Do the charges −1, −1 and 3/2 bind at masses 1, 2/3 and 4?

In the 3D continuum (ħ = 1), three particles with masses 1, 2/3 and 4 and charges −1, −1 and 3/2 have
H = p₁²/2 + 3p₂²/4 + p₃²/8 + 1/r₁₂ − 3/(2r₁₃) − 3/(2r₂₃).
E is the bottom of the spectrum at zero total momentum.

Final and intermediate bounds are rounded outwards (lower ones down, upper ones up), with their coefficients rounded in the safe direction and the masses around a fixed centre up. Percentages come from the printed numbers.

1. The threshold. The atom 13 has reduced mass 0.8 and energy −0.9 and the atom 23 has reduced mass 4/7 and energy −9/14, so binding means E < −0.9. Far away, particle 2 feels −1/(2r), which guarantees some binding but not how much.

2. One exponential. Any state's mean energy bounds E from above. Put r₁₂ = x + y, r₁₃ = x + z, r₂₃ = y + z, with volume r₁₂r₁₃r₂₃ dx dy dz. For the weight exp(−αx − βy − γz), let Π = αβγ. In units of 1/Π³, the overlap (the integral of 1) is 2(α + β + γ)(αβ + αγ + βγ) − 4Π, and the integral of 1/r₁₂ is 2α²β² + (α + β + γ)Π. By parts, ψ = e^(−F) has ⟨p²⟩ = ⟨∇²F⟩/2. Between two exponentials with exponents a, b and a′, b′ at a particle, its p² gives (a + b)(a′ + b′) − (ab′ + a′b)(1 − cos θ), with θ the angle there, and the integral of 1 − cos θ₁ is 4α²(β + γ). Take ψ = exp(r₁₂/2 − 11r₁₃/2 − 3r₂₃).
ψ² has (α, β, γ) = (10, 5, 17), Π = 850 and overlap 2·32·305 − 4·850 = 16120. 1/r₁₂ gives 2·50² + 27200 = 32200, 1/r₁₃ gives 2·170² + 27200 = 85000 and 1/r₂₃ gives 2·85² + 27200 = 41650.
Then p₁² gives −(1/2)·32200 + (11/2)·85000 = 451400, p₂² gives −(1/2)·32200 + 3·41650 = 108850 and p₃² gives (11/2)·85000 + 3·41650 = 592450. The kinetic energy is (1/2)·451400 + (3/4)·108850 + (1/8)·592450 = 1525575/4 and the net attraction is −32200 + (3/2)·85000 + (3/2)·41650 = 157775.
Multiplying the exponents by λ gives ⟨H⟩ ≤ 23.6597λ² − 9.78753λ. At λ ≈ 0.2068, E ≤ −9.78753²/(4·23.6597) ≤ −1.0122. That is 12.5% below −0.9.

3. Two exponentials. Take ψ = φ + χ/2, with φ = exp(−6r₁₃ − 2r₂₃) and χ = exp(r₁₂ − 4r₁₃ − 6r₂₃).
φ² has (α, β, γ) = (12, 4, 16), Π = 768 and overlap 2·32·304 − 4·768 = 16384. 1/r₁₂ gives 2·48² + 24576 = 29184, 1/r₁₃ gives 2·192² + 24576 = 98304 and 1/r₂₃ gives 2·64² + 24576 = 32768.
Then p₁² gives 6·98304 = 589824, p₂² gives 2·32768 = 65536 and p₃² gives 6·98304 + 2·32768 = 655360. The kinetic energy is (1/2)·589824 + (3/4)·65536 + (1/8)·655360 = 425984 and the net attraction is −29184 + (3/2)·98304 + (3/2)·32768 = 167424.
φχ has (α, β, γ) = (9, 7, 18), Π = 1134 and overlap 2·34·351 − 4·1134 = 19332. 1/r₁₂ gives 2·63² + 38556 = 46494, 1/r₁₃ gives 2·162² + 38556 = 91044 and 1/r₂₃ gives 2·126² + 38556 = 70308. The three 1 − cos θ give 8100, 5292 and 20736.
Then p₁² gives 18·19332 + 6·8100 = 396576, p₂² gives 10·19332 + 2·5292 = 203904 and p₃² gives 80·19332 − 44·20736 = 634176. The kinetic energy is (1/2)·396576 + (3/4)·203904 + (1/8)·634176 = 430488 and the net attraction is −46494 + (3/2)·91044 + (3/2)·70308 = 195534.
χ² has (α, β, γ) = (6, 10, 20), Π = 1200 and overlap 2·36·380 − 4·1200 = 22560. 1/r₁₂ gives 2·60² + 43200 = 50400, 1/r₁₃ gives 2·120² + 43200 = 72000 and 1/r₂₃ gives 2·200² + 43200 = 123200.
Then p₁² gives −50400 + 4·72000 = 237600, p₂² gives −50400 + 6·123200 = 688800 and p₃² gives 4·72000 + 6·123200 = 1027200. The kinetic energy is (1/2)·237600 + (3/4)·688800 + (1/8)·1027200 = 763800 and the net attraction is −50400 + (3/2)·72000 + (3/2)·123200 = 242400.
Relative to φ², the other two have the weights (128/189)³ ≈ 0.3106308 and (1/4)·(16/25)³ = 0.065536. The sums are about 23867.6 for the norm, 609763 for the kinetic energy and 244049 for the attraction.
Multiplying the exponents by λ gives ⟨H⟩ ≤ 25.5478λ² − 10.2251λ. At λ ≈ 0.2001, E ≤ −10.2251²/(4·25.5478) ≤ −1.0231.

4. Bazley's lower bound. Since p₃² = (p₁ + p₂)² = p₁²/3 − p₂²/2 + (3/2)((2/3)p₁ + p₂)², the kinetic energy is at least that of masses 0.924 and 8/11 around a fixed centre. Without 1/r₁₂ the ground state is exp(−1.386r₁₃ − 12r₂₃/11), at −1.0395 − 9/11 = −40869/22000, and the next level is 27/44 higher. The bare ground state has ⟨r₁₂⟩ = 3/2.772 + 3/(24/11) − (3·1.386² + 7·1.386·(12/11) + 3·(12/11)²)/(2·(13623/5500)³) ≤ 1.802, so by Cauchy–Schwarz 1/r₁₂ is at least 1/1.802 times its projector. That lifts this one state and leaves the next level where it is.
E ≥ −40869/22000 + min(1/1.802, 27/44) ≥ −1.3028.

Result: −1.3028 ≤ E ≤ −1.0231. The system is bound by at least 1.0231 − 0.9 = 0.1231, or about 13.7% of the atom's binding energy. A large basis gives −1.0283 (uncertified), so the proof finds about 96% of the binding.
Step 3's state has ⟨1/r₁₂⟩ ≤ 0.394, ⟨1/r₁₃⟩ ≈ 1.10 and ⟨1/r₂₃⟩ ≈ 0.526. So it stays below −0.9 while the coefficient of 1/r₁₂ is under 1 + 0.1231/0.394 ≥ 1.31.

Second case. Three particles with masses 1, 2/3 and 4 and charges −1, −0.95 and 3/2 have
H = p₁²/2 + 3p₂²/4 + p₃²/8 + 0.95/r₁₂ − 3/(2r₁₃) − 1.425/r₂₃.

1. The threshold. The atom 13 has reduced mass 0.8 and energy −0.9 and the atom 23 has reduced mass 4/7 and energy −3249/5600, so binding means E < −0.9. Far away, particle 2 feels −0.475/r, which guarantees some binding but not how much.

2. One exponential. Take ψ = exp(r₁₂/2 − 13r₁₃/2 − 3r₂₃).
ψ² has (α, β, γ) = (12, 5, 19), Π = 1140 and overlap 2·36·383 − 4·1140 = 23016. 1/r₁₂ gives 2·60² + 41040 = 48240, 1/r₁₃ gives 2·228² + 41040 = 145008 and 1/r₂₃ gives 2·95² + 41040 = 59090.
Then p₁² gives −(1/2)·48240 + (13/2)·145008 = 918432, p₂² gives −(1/2)·48240 + 3·59090 = 153150 and p₃² gives (13/2)·145008 + 3·59090 = 1119822. The kinetic energy is (1/2)·918432 + (3/4)·153150 + (1/8)·1119822 = 2856225/4 and the net attraction is −0.95·48240 + (3/2)·145008 + 1.425·59090 = 1023549/4.
Multiplying the exponents by λ gives ⟨H⟩ ≤ 31.025λ² − 11.117λ. At λ ≈ 0.1792, E ≤ −11.117²/(4·31.025) ≤ −0.9958. That is 10.6% below −0.9.

3. Two exponentials. Take ψ = φ + χ/3, with φ = exp(−6r₁₃ − 2r₂₃) and χ = exp(r₁₂ − 4r₁₃ − 6r₂₃).
φ² has (α, β, γ) = (12, 4, 16), Π = 768 and overlap 2·32·304 − 4·768 = 16384. 1/r₁₂ gives 2·48² + 24576 = 29184, 1/r₁₃ gives 2·192² + 24576 = 98304 and 1/r₂₃ gives 2·64² + 24576 = 32768.
Then p₁² gives 6·98304 = 589824, p₂² gives 2·32768 = 65536 and p₃² gives 6·98304 + 2·32768 = 655360. The kinetic energy is (1/2)·589824 + (3/4)·65536 + (1/8)·655360 = 425984 and the net attraction is −0.95·29184 + (3/2)·98304 + 1.425·32768 = 166425.6.
φχ has (α, β, γ) = (9, 7, 18), Π = 1134 and overlap 2·34·351 − 4·1134 = 19332. 1/r₁₂ gives 2·63² + 38556 = 46494, 1/r₁₃ gives 2·162² + 38556 = 91044 and 1/r₂₃ gives 2·126² + 38556 = 70308. The three 1 − cos θ give 8100, 5292 and 20736.
Then p₁² gives 18·19332 + 6·8100 = 396576, p₂² gives 10·19332 + 2·5292 = 203904 and p₃² gives 80·19332 − 44·20736 = 634176. The kinetic energy is (1/2)·396576 + (3/4)·203904 + (1/8)·634176 = 430488 and the net attraction is −0.95·46494 + (3/2)·91044 + 1.425·70308 = 192585.6.
χ² has (α, β, γ) = (6, 10, 20), Π = 1200 and overlap 2·36·380 − 4·1200 = 22560. 1/r₁₂ gives 2·60² + 43200 = 50400, 1/r₁₃ gives 2·120² + 43200 = 72000 and 1/r₂₃ gives 2·200² + 43200 = 123200.
Then p₁² gives −50400 + 4·72000 = 237600, p₂² gives −50400 + 6·123200 = 688800 and p₃² gives 4·72000 + 6·123200 = 1027200. The kinetic energy is (1/2)·237600 + (3/4)·688800 + (1/8)·1027200 = 763800 and the net attraction is −0.95·50400 + (3/2)·72000 + 1.425·123200 = 235680.
Relative to φ², the other two have the weights (2/3)·(128/189)³ ≈ 0.2070872 and (1/9)·(16/25)³ ≈ 0.02912711. The sums are about 21044.52 for the norm, 537379.8 for the kinetic energy and 213172.3 for the attraction.
Multiplying the exponents by λ gives ⟨H⟩ ≤ 25.5354λ² − 10.1295λ. At λ ≈ 0.1983, E ≤ −10.1295²/(4·25.5354) ≤ −1.0045.

4. Bazley's lower bound. Since p₃² = (p₁ + p₂)² = p₁²/3 − p₂²/2 + (3/2)((2/3)p₁ + p₂)², the kinetic energy is at least that of masses 0.924 and 8/11 around a fixed centre. Without 0.95/r₁₂ the ground state is exp(−1.386r₁₃ − 57r₂₃/55), at −1.0395 − 3249/4400 = −19557/11000, and the next level is 9747/17600 higher. The bare ground state has ⟨r₁₂⟩ = 3/2.772 + 3/(114/55) − (3·1.386² + 7·1.386·(57/55) + 3·(57/55)²)/(2·(13323/5500)³) ≤ 1.860, so by Cauchy–Schwarz 0.95/r₁₂ is at least 0.95/1.860 times its projector.
E ≥ −19557/11000 + min(0.95/1.860, 9747/17600) ≥ −1.2672.

Result: −1.2672 ≤ E ≤ −1.0045. The system is bound by at least 1.0045 − 0.9 = 0.1045, or about 11.6% of the atom's binding energy. A large basis gives −1.0094 (uncertified), so the proof finds about 96% of the binding.
Step 3's state has ⟨1/r₁₂⟩ ≤ 0.380, ⟨1/r₁₃⟩ ≈ 1.12 and ⟨1/r₂₃⟩ ≈ 0.480. So it stays below −0.9 while the coefficient of 1/r₁₂ is under 0.95 + 0.1045/0.380 ≥ 1.22.